Testing a local energy checked on a grid for a linear rotor in an axial field

(a) A linear rotor has H = L² + V with V = −10 cos²θ − 4 cos³θ, in units of its rotational constant. E₀ is its lowest energy. The ground state has no node, so work among functions of θ alone. Here ∇²ψ = ψ″ + ψ′ cot θ, with weight sin θ. With c = cos θ ∈ [−1, 1], V = −4c³ − 10c². Let C be the least value of Hξ/ξ at c = −1, 0 and 1, where ξ > 0 has −ξ′/ξ = (17c/4 + 1/2) sin θ. Prove or refute the claim E₀ ≥ C.
(b) As in (a), with V = −10 cos²θ − 6 cos³θ (which becomes −6c³ − 10c²) and −ξ′/ξ = (59c/12 + 1/2) sin θ.
(c) As in (a), with V = −10 cos²θ − 10 cos³θ (which becomes −10c³ − 10c²) and −ξ′/ξ = (25c/4 + 1/2) sin θ.

Bounds are rounded outwards (lower ones down, upper ones up), and in the proof C is rounded towards E₀. Gaps and percentages come from the rounded numbers as printed.

(a) The local energy is −4c³ − 10c² + (51c²/4 + c − 17/4) − (−289c⁴/16 − 17c³/4 + 285c²/16 + 17c/4 + 1/4) = 289c⁴/16 + c³/4 − 241c²/16 − 13c/4 − 9/2, with the values
  c = −1: 289/16 − 1/4 − 241/16 + 13/4 − 9/2 = 3/2
  c = 0: −9/2
  c = 1: 289/16 + 1/4 − 241/16 − 13/4 − 9/2 = −9/2
so C = −9/2 = −4.5. But at c = 1/2 it is 289/256 + 1/32 − 241/64 − 13/8 − 9/2 = −2235/256, which is lower, so Barta's inequality with ξ does not give C.

Take ψ = 1 + 2c, so that ψ′ = −2 sin θ. Averaging over the normalized measure, ⟨cⁿ⁺²⟩/⟨cⁿ⟩ = (n + 1)/(n + 3) and odd moments vanish, so ⟨c²⟩ = 1/3 and ⟨c⁴⟩ = 1/5. Then
  norm = ⟨4c² + 4c + 1⟩ = 4/3 + 1 = 7/3
  kinetic = ⟨−4c² + 4⟩ = −4/3 + 4 = 8/3
  potential = ⟨−16c⁵ − 56c⁴ − 44c³ − 10c²⟩ = −56/5 − 10/3 = −218/15
and E₀ ≤ (8/3 − 218/15)/(7/3) = −178/35 < −5.08. That is less than C, so the claim is false.

A valid lower bound. For real W(θ), integrating ‖ψ′ + Wψ‖² by parts gives H = A†A + U, with A = d/dθ + W and U = V + div W − W², where div W = W′ + W cot θ. As A†A ≥ 0, E₀ ≥ inf U, and a number lies under U if the difference can be written with no negative term. With W = (bc + a) sin θ, U = b²c⁴ + (2ab − 4)c³ + (a² − b² + 3b − 10)c² + (2a − 2ab)c − a² − b, and inf U is largest near a = 2.04 and b = 1.32. For W = (7c/5 + 2) sin θ,
  div W = 21c²/5 + 4c − 7/5 and W² = −49c⁴/25 − 28c³/5 − 51c²/25 + 28c/5 + 4
  U = 49c⁴/25 + 8c³/5 − 94c²/25 − 8c/5 − 27/5
  U + 299/40 = 49c⁴/25 + 8c³/5 − 94c²/25 − 8c/5 + 83/40 = (c − 5/6)²[(c + 1)(49c/25 + 218/75) + 161/1980] + (1/495)(c + 1/12)² ≥ 0
so E₀ ≥ −299/40 > −7.48.

So −7.48 ≤ E₀ ≤ −5.08, a gap of 36% of the zero-point energy (6.71). Numerically (uncertified) E₀ ≈ −7.291. On the same scale the lower bound misses it by 2.8%, and the upper by 33%. C = −4.5 lies above the numerical E₀ by 42% of that scale.

(b) The local energy is −6c³ − 10c² + (59c²/4 + c − 59/12) − (−3481c⁴/144 − 59c³/12 + 3445c²/144 + 59c/12 + 1/4) = 3481c⁴/144 − 13c³/12 − 2761c²/144 − 47c/12 − 31/6, with the values
  c = −1: 3481/144 + 13/12 − 2761/144 + 47/12 − 31/6 = 29/6
  c = 0: −31/6
  c = 1: 3481/144 − 13/12 − 2761/144 − 47/12 − 31/6 = −31/6
so C = −31/6 > −5.17. But at c = 1/2 it is 3481/2304 − 13/96 − 2761/576 − 47/24 − 31/6 = −2699/256, which is lower, so Barta's inequality with ξ does not give C.

Take ψ = 1 + 2c, so that ψ′ = −2 sin θ. Averaging over the normalized measure, ⟨cⁿ⁺²⟩/⟨cⁿ⟩ = (n + 1)/(n + 3) and odd moments vanish, so ⟨c²⟩ = 1/3 and ⟨c⁴⟩ = 1/5. Then
  norm = ⟨4c² + 4c + 1⟩ = 4/3 + 1 = 7/3
  kinetic = ⟨−4c² + 4⟩ = −4/3 + 4 = 8/3
  potential = ⟨−24c⁵ − 64c⁴ − 46c³ − 10c²⟩ = −64/5 − 10/3 = −242/15
and E₀ ≤ (8/3 − 242/15)/(7/3) = −202/35 < −5.77. That is less than C, so the claim is false.

A valid lower bound. With W = ac sin θ, U = a²c⁴ − 6c³ + (−a² + 3a − 10)c² − a, and inf U is largest near a = 3.63. For W = (10c/3) sin θ,
  div W = 10c² − 10/3 and W² = 100c²/9 − 100c⁴/9
  U = 100c⁴/9 − 6c³ − 100c²/9 − 10/3
  U + 48/5 = 100c⁴/9 − 6c³ − 100c²/9 + 94/15 = (100/9)(c² − 27c/100 − 3/5)² + (1 − c)(1969/900 − 1271c/900) + 71/900 ≥ 0
so E₀ ≥ −48/5 = −9.6.

So −9.60 ≤ E₀ ≤ −5.77, a gap of 52% of the zero-point energy (7.38). Numerically (uncertified) E₀ ≈ −8.616. On the same scale the lower bound misses it by 13%, and the upper by 39%. C ≈ −5.167 lies above the numerical E₀ by 47% of that scale.

(c) The local energy is −10c³ − 10c² + (75c²/4 + c − 25/4) − (−625c⁴/16 − 25c³/4 + 621c²/16 + 25c/4 + 1/4) = 625c⁴/16 − 15c³/4 − 481c²/16 − 21c/4 − 13/2, with the values
  c = −1: 625/16 + 15/4 − 481/16 + 21/4 − 13/2 = 23/2
  c = 0: −13/2
  c = 1: 625/16 − 15/4 − 481/16 − 21/4 − 13/2 = −13/2
so C = −13/2 = −6.5. But at c = 1/2 it is 625/256 − 15/32 − 481/64 − 21/8 − 13/2 = −3755/256, which is lower, so Barta's inequality with ξ does not give C.

Take ψ = 1 + 2c, so that ψ′ = −2 sin θ. Averaging over the normalized measure, ⟨cⁿ⁺²⟩/⟨cⁿ⟩ = (n + 1)/(n + 3) and odd moments vanish, so ⟨c²⟩ = 1/3 and ⟨c⁴⟩ = 1/5. Then
  norm = ⟨4c² + 4c + 1⟩ = 4/3 + 1 = 7/3
  kinetic = ⟨−4c² + 4⟩ = −4/3 + 4 = 8/3
  potential = ⟨−40c⁵ − 80c⁴ − 50c³ − 10c²⟩ = −16 − 10/3 = −58/3
and E₀ ≤ (8/3 − 58/3)/(7/3) = −50/7 < −7.14. That is less than C, so the claim is false.

A valid lower bound. With W = ac sin θ, U = a²c⁴ − 10c³ + (−a² + 3a − 10)c² − a, and inf U is largest near a = 4.25. For W = 4c sin θ,
  div W = 12c² − 4 and W² = 16c² − 16c⁴
  U = 16c⁴ − 10c³ − 14c² − 4
  U + 61/5 = 16c⁴ − 10c³ − 14c² + 41/5 = 16(c² − 5c/16 − 7/12)² + (149/48)(c − 140/149)² + 101/6705 ≥ 0
so E₀ ≥ −61/5 = −12.2.

So −12.20 ≤ E₀ ≤ −7.14, a gap of 59% of the zero-point energy (8.61). Numerically (uncertified) E₀ ≈ −11.390. On the same scale the lower bound misses it by 9.4%, and the upper by 49%. C = −6.5 lies above the numerical E₀ by 57% of that scale.